Weighted cluster bounds for the site-dependent Hubbard model on a chain with triangles, four-rings and four sites per cell at n = 1

Spin-½ electrons move on an infinite one-dimensional lattice with sites A, B, C and D in each cell. Each cell's bonds, with the far end's cell offset in brackets, are of four types:
  α: A–B
  β: A–D, A–D(1)
  γ: C–D, D–C(1)
  δ: C–C(1)
Coordination numbers are 3 for A, 1 for B, and 4 for C and D.

  H = −Σ_bonds t T_ij + Σ_sites U d_i,

with T_ij = Σ_σ (c†_iσ c_jσ + h.c.), n_i = n_i↑ + n_i↓ and d_i = n_i↑ n_i↓. Here t = 1; U = −2 on A; U = 2 on B, C and D. There is n = 1 electron per site, and e is the ground-state energy per site. How well do clusters of 2 to 7 sites, and stars, bound e from below?

Bounds are rounded outwards (lower ones down, upper ones up), and levels are rounded down unless marked “about”. Unless stated otherwise, gaps and percentages come from the printed numbers.

Single bonds. Sharing each site's terms equally among its bonds writes H − μ Σ n_i, with μ = 1.5, as a sum of two-site operators h.
  α, 1 per cell (1 = A, 2 = B): h = −T_12 − (2/3) d_1 + 2 d_2 − 0.5 n_1 − 1.5 n_2. With N = 0 to 4 electrons the lowest levels are 0, −1 − 0.5√5 ≥ −2.1181, −3.7139, −7/3 − (1/6)√61 ≥ −3.6351 and −8/3.
  β, 2 per cell (1 = A, 2 = D): h = −T_12 − (2/3) d_1 + 0.5 d_2 − 0.5 n_1 − 0.375 n_2. The levels are 0, −0.4375 − 0.0625√257 ≥ −1.4395, −3.0436, −2.5863 and −23/12.
  γ, 2 per cell (1 = C, 2 = D): h = −T_12 + 0.5(d_1 + d_2) − 0.375(n_1 + n_2). The levels are 0, −1.375, −0.5 − 0.25√65 ≥ −2.5156, −1.625 and −0.5.
  δ, 1 per cell (1 = C, 2 = C): the same h as γ.
A cell has ⟨Σ n_i⟩ = 4, so e ≥ [−3.7139 + 2 × (−3.0436) + 2 × (−2.5156) − 2.5156 + 1.5 × 4]/4 ≥ −2.8370.

Stars. Give each site its own terms, with μ = 0.2, and half of each of its bonds. Its neighbours then enter through a single orbital 2, with hopping ½√(Σt²).
  A: Σt² = 3 × 1², so h = −√0.75 T_12 − 2 d_1 − 0.2 n_1, with lowest level −3.0395 at N = 2.
  B: Σt² = 1², so h = −0.5 T_12 + 2 d_1 − 0.2 n_1, with lowest level −0.9332 at N = 2.
  C: Σt² = 4 × 1², so h = −T_12 + 2 d_1 − 0.2 n_1, with lowest level −1.8562 at N = 2.
  D: Σt² = 4 × 1², so h = −T_12 + 2 d_1 − 0.2 n_1, with lowest level −1.8562 at N = 2.
So e ≥ [−3.0395 − 0.9332 − 1.8562 − 1.8562 + 0.2 × 4]/4 ≥ −1.7213.

Upper bounds come from trial states. Uncorrelated sites, filled at random so as to minimize just the on-site terms, have energy −0.5. A Hartree–Fock state in a doubled cell (local spins up to 0.28, hardly any net spin) gives e ≤ −1.4019. Matrix-product states of bond dimension 16, 40 and 100 give e ≤ −1.3945, −1.4177 and −1.4289. A gap is the distance from a lower bound to −1.4289, relative to the energy −0.5 + 1.4289 = 0.9289 gained over the uncorrelated sites.

Anderson's clusters. Averaging a ground state over the lattice's symmetries keeps its energy and gives equivalent terms equal means. So if a cluster operator h has the same total coefficient, for each type of term, as one cell of H − μ Σ n_i, then 4e − 4μ = ⟨h⟩, which is at least the lowest level λ of h over all sectors of particle number and Sᶻ. Each bound has its own best μ, and a cluster's means refer to a mixture of the lowest states of h with the right density. Several clusters (I, II, …) may share h, and then their λ add. In equal sharing, each of them counts once for every symmetric copy that it has per cell. The table gives the lower bound on e when each total is shared equally, and when the shares are optimized. Sites are named by position, so B1 is site B of cell 1.
row | sites | shape | bonds | largest sector | equal weights | optimized | gap | seconds
(a) | C0 D0 C1; A0 B0 D0 | triangle; path | 2γ 1δ; 1α 1β | 9 | −2.0386 | −2.0358 | 65% | 0.1
(b) | A0 C0 D0 C1; A0 B0 D0 C1 | triangle, one dangling site; path | 1β 2γ 1δ; 1α 1β 1γ | 36 | −2.0504 | −1.9274 | 54% | 0.2
(c) | A0 B0 C0 D0 C1 | triangle, two dangling sites | 1α 1β 2γ 1δ | 100 | −1.8620 | −1.8620 | 47% | <0.1
(d) | A0 B0 C0 D0 C1 D1 | triangle, 4-ring, one dangling site | 1α 2β 3γ 1δ | 400 | −1.6305 | −1.5967 | 18% | 0.5
(e) | A0 B0 C0 D0 C1 D1 C2 | two triangles, 4-ring, one dangling site | 1α 2β 4γ 2δ | 1225 | −1.6160 | −1.5097 | 8.7% | 1
With equal weights (b) loses to some smaller cluster. Optimized, (d) with 6 sites beats every equal-weight row.

Number the sites as listed, from 1. Row (a) has bonds γ 12 23, δ 13 in I and α 12, β 13 in II. Its optimized weights, at μ = 1.51, round to
  h on I = −2(T_12 + T_23)/2 − T_13 + 2(d_1 + d_3)/2 + 0.57 d_2 − 1.51(n_1 + n_3)/2 − 0.68 n_2.
  h on II = −T_12 − 2 T_13 − 2 d_1 + 2 d_2 + 1.43 d_3 − 1.51 n_1 − 1.51 n_2 − 0.83 n_3.
With 0, 1, 2, … electrons the lowest levels are about 0.00, −2.73, −5.201, −4.68, −4.07, −3.06, −1.81 on I; 0.00, −3.51, −7.72, −8.983, −8.980, −7.84, −6.27 on II. The proved minima give e ≥ [−5.2014 − 8.9828 + 1.51 × 4]/4 ≥ −2.0361. A separate certificate, not shown, has less rounded coefficients, and its own minima over all particle numbers give −2.0358.

Row (b) has bonds β 13, γ 23 34, δ 24 in I and α 12, β 13, γ 34 in II. Its optimized weights, at μ = 0.64, round to
  h on I = −0.59 T_13 − 1.84(T_23 + T_34)/2 − T_24 − 0.02 d_1 + 2.18(d_2 + d_4)/2 + 1.08 d_3 + 0.2 n_1 − 0.75(n_2 + n_4)/2 − 0.18 n_3.
  h on II = −T_12 − 1.41 T_13 − 0.16 T_34 − 1.98 d_1 + 2 d_2 − 0.18 d_4 + 0.92 d_3 − 0.84 n_1 − 0.64 n_2 + 0.11 n_4 − 0.46 n_3.
The levels are about 0.00, −2.25, −4.197, −4.194, −4.192, −3.14, −1.82, −0.10, 1.78 on I; 0.00, −2.42, −5.61, −6.070, −6.078, −6.083, −5.81, −4.60, −2.90 on II. The proved minima give e ≥ [−4.1971 − 6.0826 + 0.64 × 4]/4 ≥ −1.9300. A separate certificate with less rounded coefficients gives −1.9274.

Row (d) has bonds α 12, β 14 16, γ 34 45 56, δ 35. Its optimized weights, at μ = 0.39, round to
  h = −T_12 − 1.1 T_14 − 0.9 T_16 − 0.35 T_34 − 0.81 T_45 − 0.84 T_56 − T_35 − 2 d_1 + 2 d_2 + 0.55 d_3 + 1.45 d_5 + 1.95 d_4 + 0.05 d_6 − 0.39 n_1 − 0.39 n_2 − 0.17 n_3 − 0.22 n_5 − 0.62 n_4 + 0.23 n_6.
The levels are about 0.00, −2.50, −5.23, −6.69, −7.940, −7.946, −7.947, −7.75, −7.06, −5.80, −4.06, −1.74, 0.88. The proved minimum gives e ≥ [−7.9472 + 0.39 × 4]/4 = −1.5968. A separate certificate with less rounded coefficients gives −1.5967.

Row (e) has bonds α 12, β 14 16, γ 34 45 56 67, δ 35 57. In its certificate, at μ = 0.41, h is the sum over rows of the coefficient times the average of the operators.
operators | equal share | mean at equal shares (uncertified) | optimized coefficient, rounded
T_ij on γ bonds, total −2:
  T_34, T_67 | 1/2 | 1.42 | −0.15
  T_45, T_56 | 1/2 | 0.73 | −1.85
d_i on C, total 2:
  d_3, d_7 | 2/3 | 0.15 | 0.28
  d_5 | 1/3 | 0.15 | 1.72
n_i on C, total −0.41:
  n_3, n_7 | 2/3 | 0.88 | −0.07
  n_5 | 1/3 | 0.84 | −0.34
The terms that leave no choice add −T_12 − 2(T_14 + T_16)/2 − (T_35 + T_57)/2 − 2 d_1 + 2 d_2 + 2(d_4 + d_6)/2 − 0.41 n_1 − 0.41 n_2 − 0.41(n_4 + n_6)/2.
The levels are about 0.00, −2.44, −5.21, −6.52, −7.53, −7.633, −7.677, −7.681, −7.56, −7.31, −6.75, −6.08, −4.37, −2.00, 0.72. The proved minimum gives e ≥ [−7.6809 + 0.41 × 4]/4 ≥ −1.5103. A separate certificate with less rounded coefficients gives −1.5097. Equal weights let ⟨T_34⟩ exceed ⟨T_45⟩ by 0.69, and the optimum brings both to about 0.92.

Reweighting (e) gains 0.1063, or 57% of its gap at equal weights. By the unrounded bounds of separate runs, reweighting only T_ij gives 83% of that gain, only n_i gives under 1% and only d_i gives under 1%. Reweighting all but T_ij gives 1%, all but n_i gives 97% and all but d_i gives 86%.

The gap 0.0808 of (e) splits among the terms of H by the difference of their uncertified means:
term | coefficient per site | mean in the bound | in the best trial state | part of the gap
T_ij on α bonds | −0.25 | 1.004 | 1.007 | −0.001
T_ij on β bonds | −0.5 | 0.755 | 0.619 | 0.068
T_ij on γ bonds | −0.5 | 0.922 | 0.907 | 0.008
T_ij on δ bonds | −0.25 | 0.966 | 0.842 | 0.031
d_i on A | −0.5 | 0.646 | 0.700 | −0.027
d_i on B | 0.5 | 0.044 | 0.042 | −0.001
d_i on C | 0.5 | 0.160 | 0.144 | −0.008
d_i on D | 0.5 | 0.085 | 0.107 | 0.011

Result: −1.5097 ≤ e ≤ −1.4289, a gap of 8.7%. The lower bound comes from the separate certificate for row (e). The best mean-field energy found, −1.4019, is too high by 0.0270 to 0.1078.